Is there a gap in a four-state chain with the moves 01 ↔ 11, 10 ↔ 31, 12 ↔ 21 and 20 ↔ 22?

Each site of an infinite chain has the states |0⟩, |1⟩, |2⟩, |3⟩, and H = Σhᵢ, where hᵢ acts on 2 consecutive sites as P₁ + P₂ + P₃ + P₄, with orthogonal projectors on
P₁: |01⟩ − 2|11⟩
P₂: |10⟩ + |31⟩
P₃: |12⟩ − 2|21⟩
P₄: |20⟩ − |22⟩
Bound Δ, the infimum of the positive spectrum over all finite defects and domain walls between zero-energy states.

All bounds are rounded outwards (lower ones down, upper ones up).

Up to period 3, the repeating patterns on which no term acts are 0, 3, 03, 23, 003, 023, 033 and 233.

On 3 sites, h₁+h₂ splits the strings on which it acts into connected classes:
001 011 101 111 301 311: [[2,−4,0,0,0,0], [−4,10,0,−4,0,0], [0,0,7,−4,0,5], [0,−4,−4,16,0,0], [0,0,0,0,2,−4], [0,0,5,0,−4,13]]/10, characteristic polynomial x(x − 1)(250x⁴ − 1000x³ + 1175x² − 350x + 9), eigenvalues 0, 0.0283, 0.403, 1, 1.60, …
010 031 110 131 (and 1 more with this spectrum): [[7,5,−4,0], [5,5,0,0], [−4,0,13,5], [0,0,5,5]]/10, characteristic polynomial x(x − 1)(2x² − 4x + 1), eigenvalues 0, (2 − √2)/2, 1, (2 + √2)/2
the 12 strings connected to 012: eigenvalues 0, 0.00418, 0.236, 0.315, 0.594, …
013 113 (and 5 more with this spectrum): [[1,−2], [−2,4]]/5, eigenvalues 0, 1
100 310 331: [[1,1,0], [1,2,1], [0,1,1]]/2, eigenvalues 0, 1/2, 3/2
102 312 321: [[5,5,0], [5,7,−4], [0,−4,8]]/10, characteristic polynomial x(10x² − 20x + 9), eigenvalues 0, (10 − √10)/10, (10 + √10)/10

Lower bounds. Let εₘ be the least nonzero level of m consecutive terms with open ends. Terms more than 1 apart commute, so their products are ≥ 0, and ‖h‖ ≤ 1. Squaring the block and adding its translates, as Knabe did, then gives Δ ≥ (mεₘ − 1)/(m − 1), which no length below makes positive. A semidefinite program also looks for a γ for which H² − γH splits into positive m-term pieces and positive distant products, so Δ ≥ γ.
m | largest matrix | εₘ ≥ | in the class of | unknowns in the program | γ | seconds
2 | 12 | 0.00417 | 012 | 4 | fails (≈ −0.88) | 0.02
3 | 70 | 0.00001 | 0012 | 105 | fails (≈ −0.18) | 0.1
4 | 344 | 0.00001 | 00123 | – | not run | 0.08

Upper bounds. H maps a finite defect in such patterns only to other shapes and positions of it, and any positive level among these is at least Δ (z is the Bloch phase per step, tried at ±1). A search of hundreds of defects for low levels gave these examples:
- …000 20 333… and …000 22 333… form a closed class, which stays in place. On it 2H = [[1,−1], [−1,1]]. Here there is 1 zero mode, and the next level is 1.
- …000 200 333…, …000 220 333…, …000 222 333… and …000 202 333… form a closed class, which stays in place. On it 2H = [[1,−1,0,0], [−1,2,−1,0], [0,−1,2,−1], [0,0,−1,1]]. Here there is 1 zero mode, and the next level is (2 − √2)/2 ≤ 0.2929.
- …333 1 000… only hops, in steps of 1. On it 2H = 2 + z + z⁻¹. Its rank is 0 at z = −1 but 1 at z = 1. So a band rises continuously from zero, as about 0.50 times the squared change in wave number.

Hence Δ = 0, and no block of any length could give a positive bound.